Order of two Bloch levels at k = (1/2, 0) in an oblique lattice with plane group p2

A particle in the infinite continuum has H = −∇² + V, with

V = −0.5 C₁ − 0.6 C₂
C₁ = cos x
C₂ = cos y

The coordinates are the phases bᵢ·r of the cell's reciprocal basis, so ∇² = ∂x² + 0.5∂x∂y + 1.25∂y², with energies in units of ħ²b₁²/2m. Reciprocal vectors G = (h, j) have integer entries, and |G|² = h² + 0.5hj + 1.25j².

At Bloch vector k = (1/2, 0), sector A is odd under (x, y) → (−x, −y). Sector B is even under (−x, −y). Bound their lowest levels, E_A and E_B, and Δ = E_B − E_A.

Bounds are rounded outwards (lower ones down, upper ones up). Percentages and bounds on Δ come from the printed numbers.

Term by term, V ≥ v = −(0.5×1 + 0.6×1) = −1.1.

Sector A has symmetrized waves of kinetic energy 0.25, 1.25, 1.75, …, of which six are needed.

function | kinetic energy t | mean square
f₁ = sin(x/2) | 0.25 | 1/2
f₂ = sin(x/2 − y) | 1.25 | 1/2
f₃ = sin(x/2 + y) | 1.75 | 1/2
f₄ = sin(3x/2) | 2.25 | 1/2
f₅ = sin(3x/2 − y) | 2.75 | 1/2
f₆ = sin(x/2 − 2y) | 4.75 | 1/2

C₁f₁ = −(1/2) f₁ + (1/2) f₄
C₂f₁ = (1/2) f₂ + (1/2) f₃
Vf₁ = 0.25 f₁ − 0.3 f₂ − 0.3 f₃ − 0.25 f₄
C₁f₂ = −(1/2) f₃ + (1/2) f₅
C₂f₂ = (1/2) f₁ + (1/2) f₆
Vf₂ = −0.3 f₁ + 0.25 f₃ − 0.25 f₅ − 0.3 f₆

So f₁ has energy θ = 0.25 + 0.25 = 0.5, and squared couplings (after normalization) w₂ = 0.3² = 0.09, w₃ = 0.3² = 0.09 and w₄ = 0.25² = 0.0625. Orthogonal to f₁ and f₂, H ≥ t + v ≥ 1.75 − 1.1 = 0.65. So E = 0.209 is a lower bound if the Schur complement of H − E on f₁ and f₂ is nonnegative. Each other function lowers that by at most the product of its couplings over t + v − E, which leaves 1/2 × [[a, b], [b, c]], with
a = 0.291 − 0.09/0.441 − 0.0625/0.941 ≥ 0.0204
c = 1.041 − 0.0625/0.441 − 0.0625/1.441 − 0.09/3.441 ≥ 0.8297
|b| = |−0.3 + 0.075/0.441| ≤ 0.13
As a > 0 and ac ≥ b², E_A ≥ 0.209. From above, f₁ + u f₂ has energy (0.5 − 0.6 u + 1.25 u²)/(1 + u²), and u = 0.35 gives E_A ≤ 0.395.

Sector B starts at t = 0.25, 1.25, 1.75, …, of which six are needed.

function | t | mean square
g₁ = cos(x/2) | 0.25 | 1/2
g₂ = cos(x/2 − y) | 1.25 | 1/2
g₃ = cos(x/2 + y) | 1.75 | 1/2
g₄ = cos(3x/2) | 2.25 | 1/2
g₅ = cos(3x/2 − y) | 2.75 | 1/2
g₆ = cos(x/2 − 2y) | 4.75 | 1/2

C₁g₁ = (1/2) g₁ + (1/2) g₄
C₂g₁ = (1/2) g₂ + (1/2) g₃
Vg₁ = −0.25 g₁ − 0.3 g₂ − 0.3 g₃ − 0.25 g₄
C₁g₂ = (1/2) g₃ + (1/2) g₅
C₂g₂ = (1/2) g₁ + (1/2) g₆
Vg₂ = −0.3 g₁ − 0.25 g₃ − 0.25 g₅ − 0.3 g₆

Here θ = 0.25 − 0.25 = 0, and w₂ = 0.3² = 0.09, w₃ = 0.3² = 0.09 and w₄ = 0.25² = 0.0625. Keeping g₁ and g₂, with E = −0.252 below 1.75 − 1.1:
a = 0.252 − 0.09/0.902 − 0.0625/1.402 ≥ 0.1076
c = 1.502 − 0.0625/0.902 − 0.0625/1.902 − 0.09/3.902 ≥ 1.3767
|b| = |−0.3 − 0.075/0.902| ≤ 0.3832
As a > 0 and ac ≥ b², E_B ≥ −0.252. From above, g₁ + u g₂ has energy (−0.6 u + 1.25 u²)/(1 + u²), and u = 0.23 gives E_B ≤ −0.068.

So far −0.647 ≤ Δ ≤ −0.277, which already puts B lower. Now let P project on a sector's n functions of least kinetic energy, listed above or not. Ritz's upper bound ignores the rest. Schur's lower bound keeps the couplings to them, but lowers V to −1.1 among them. Aronszajn's lowers W = V + 1.1 ≥ 0 to WP(PWP)⁻¹PW, and also bounds the second level, which Temple's inequality needs.

sector | n | Ritz (upper) | Schur | Aronszajn | Temple | (upper − best lower)/splitting | time
A | 1 | 0.50 | −0.08 | 0.00 | no bound | 102% | 3 ms
A | 3 | 0.364 | 0.291 | 0.295 | 0.260 | 14% | 3 ms
A | 7 | 0.32612 | 0.32537 | 0.32540 | 0.32193 | 0.15% | 3 ms
A | 16 | 0.32551071 | 0.32551001 | 0.32551003 | 0.32550134 | 0.00014% | 3 ms
B | 1 | 0.00 | −0.33 | −0.26 | −0.79 | 53% | 3 ms
B | 3 | −0.133 | −0.181 | −0.177 | −0.191 | 9.0% | 3 ms
B | 7 | −0.16208 | −0.16299 | −0.16294 | −0.16530 | 0.18% | 3 ms
B | 16 | −0.16282568 | −0.16282667 | −0.16282665 | −0.16283388 | 0.00020% | 3 ms

Hence −0.48833736 ≤ Δ ≤ −0.48833571, and B is lower. Among all the levels at this k (uncertified), E_A is band 2 and E_B is band 1.

First-order perturbation theory gives Δ = −0.5. Second order gives 0.5 − 0.09/1 − 0.09/1.5 − 0.0625/2 ≈ 0.3188 for A, which is provably too low, by about 1.4% of |Δ|. For B it gives 0 − 0.09/1 − 0.09/1.5 − 0.0625/2 ≈ −0.1813, which is provably too low, by about 3.8% of |Δ|.

Against E_B ≈ −0.162827 (from a more precise calculation), at n = 7 the Ritz value, −0.162080, is 0.000747 too high and the Schur bound, −0.162985, is 0.000158 too low. The omitted part of the state has mean kinetic energy 5.9 and mean potential −0.1 (uncertified), where the bound assumes −1.1. Giving every omitted function the least of their kinetic energies, 5.75, makes the Schur bound −0.163006, which multiplies its error by 1.1.